Two-dimensional H₂⁺ at a bond length of 1, odd in x: finding a lower bound with a short, complete proof

An electron moves in the xz plane around two fixed nuclei on the z axis: A, of charge 1, at z = −0.5, and B, of charge 1, at z = 0.5. Its distances are a from A and b from B. E is the lowest level that is odd in x. In atomic units, without the constant Coulomb energy between A and B,
  H = −∇²/2 + V, with V = −1/a − 1/b.
A large variational calculation gives E ≈ −0.782689 (computed), and the continuum for this symmetry starts at 0. The task is to prove a lower bound without a basis set.

The configurations are |a − b| ≤ 1 ≤ a + b. Let c = (a² + b² − 1)/(2ab), the cosine of the angle between the directions to A and B. The lowest state is unique and has no nodes beyond those that its symmetry forces, so it is χ times a function of a and b that is symmetric in a and b, where χ = x. As ∇²χ = 0, ∇²(χf) = χΔf, where Δf = ∇²f + 2∇χ·∇f/χ. Then
  |∇a|² = 1, |∇b|² = 1, ∇a·∇b = c, Δa = 3/a, Δb = 3/b.

The local energy of φ = χ exp(−S) is
  W = Hφ/φ = V + ΔS/2 − |∇S|²/2.
For any state ψ of this form, integration by parts gives ⟨ψ|H − W|ψ⟩ = ∫|∇ψ − ψ∇φ/φ|²/2 ≥ 0, so E ≥ inf W (Barta's inequality). Here S must be finite inside the region. It may have cusps, but no kink across a line, which would add a delta function to W. To be checked by hand, the proof must be short, so allow at most 20 terms in the numerator of W minus a constant, as one fraction in a and b. Limits are for ε → 0⁺. Proved bounds are rounded outwards.

A beam search adds simple terms to S one at a time, within that limit, with constants sized from the variational calculation. At each step it keeps up to three forms of S, judged by their gap to the computed E and the length of the numerator, and in all it tries about 10. The steps below retrace the winning form, and show in hindsight that all but the last fall short of the final bound. Each new term is compared with others that are picked afterwards, from those that do clearly worse, or from the best few of those that are too long for the search.

Start with S = α(a + b), for which
  W = (3α − 2)/(2a) + (3α − 2)/(2b) − α² − α²c.
A search over simple configurations finds one that bounds inf W from above.
  At a = 2, b = 1 (on the axis, on the side of B), W is W₁ = −2α² + 9α/4 − 3/2.
So inf W ≤ W₁ = −111/128 − (16α − 9)²/128. Whatever the coefficients, that is at most −0.867.

Some candidates for a term βf, with all the coefficients optimized (computed):
  f | terms in the numerator | best β | inf W
  ab/(3 + ab) | 32 | no gain (meaning under about 1% of what is left to gain)
  ln(2 + ab) | 20 | 0.39 | −0.855
  ab/(a + b) | 20 | 0.49 | −0.832
The winning form has f = ab/(a + b), for which Δf = −(2ab − 3a⁴ − 3a³b − 3ab³ − 3b⁴)/(ab(a + b)³), so that S = α(a + b) + βab/(a + b).
The optimum has α ≈ 0.487 and β ≈ 0.493. To leave room to round the coefficients, aim for E ≥ −0.84.

Round the coefficients to fractions one at a time, optimizing the rest again. Repeat with larger denominators, and keep the shortest proof found. With S = (a + b)/2 + ab/(2(a + b)),
  ∂S/∂a = 1/2 + b/(2(a + b)) − ab/(2(a + b)²) = (a² + 2ab + 2b²)/(2(a + b)²)
  ∂S/∂b = 1/2 + a/(2(a + b)) − ab/(2(a + b)²) = (2a² + 2ab + b²)/(2(a + b)²)
  ΔS = −(2ab − 6a⁴ − 15a³b − 18a²b² − 15ab³ − 6b⁴)/(2ab(a + b)³)
Multiply W + 0.84 by D = 200ab(a + b)⁴, which is positive, one part at a time:
  D(V + 0.84) = −200a⁵ − 1000a⁴b − 2000a³b² − 2000a²b³ − 1000ab⁴ − 200b⁵ + 168a⁵b + 672a⁴b² + 1008a³b³ + 672a²b⁴ + 168ab⁵
  DΔS/2 = −100a²b − 100ab² + 300a⁵ + 1050a⁴b + 1650a³b² + 1650a²b³ + 1050ab⁴ + 300b⁵
  D|∇S|²/2 = 25ab(a² + 2ab + 2b²)² + 25(2a² + 2ab + b²)(a² + 2ab + 2b²)(−1 + a² + b²) + 25ab(2a² + 2ab + b²)²
    = −50a⁴ − 150a³b − 225a²b² − 150ab³ − 50b⁴ + 50a⁶ + 275a⁵b + 575a⁴b² + 700a³b³ + 575a²b⁴ + 275ab⁵ + 50b⁶
  N = D(W + 0.84) = −100a²b − 100ab² + 50a⁴ + 150a³b + 225a²b² + 150ab³ + 50b⁴ + 100a⁵ + 50a⁴b − 350a³b² − 350a²b³ + 50ab⁴ + 100b⁵ − 50a⁶ − 107a⁵b + 97a⁴b² + 308a³b³ + 97a²b⁴ − 107ab⁵ − 50b⁶
Using the symmetry, put a = 1/2 + v/2 + w/2 and b = 1/2 − v/2 + w/2, with 0 ≤ v ≤ 1 and w ≥ 0. Then
  N = 4.5 + 36.375w + 89.25v² + 78.4375w² + 150.75v²w + 65w³ + 6.25v⁴ + 1.125v²w² + 20.625w⁴ + 9.375v⁴w − 118v²w³ + 5.125w⁵ + 4.6875v⁴w² − 57.625v²w⁴ + 2.9375w⁶
Rounding each coefficient down gives N ≥ 0.01Q, where
  Q = 450 + 3630w + 8920v² + 7840w² + 15000v²w + 6500w³ + 625v⁴ + 112v²w² + 2060w⁴ + 937v⁴w − 11800v²w³ + 512w⁵ + 468v⁴w² − 5770v²w⁴ + 293w⁶
    Its terms come closest to cancelling near v² = 1, w = 2.5, so try simple squares, including some that are small there, and choose among them by linear programming:
    = 300v²w(6 − w²)² + (50w + 190v² + 100v²w + 37v²w²)(7 − w²)² + 31w³(5 − 2v²w)²/2 + 256w²(w² − 6v²)² + (1 − v²)(390 + 700w + 7789w² + 6800w³ + 8748v²w² + 2060w⁴ + 462w⁵ + 37w⁶ + 62v²w⁵) + 60 + 480w + 51w² + 25w³/2 + 625v⁴ + 937v⁴w
In the final forms, every term is a product of squares and of factors that are nonnegative in the allowed ranges, so W ≥ −0.84 everywhere, and E ≥ −0.84.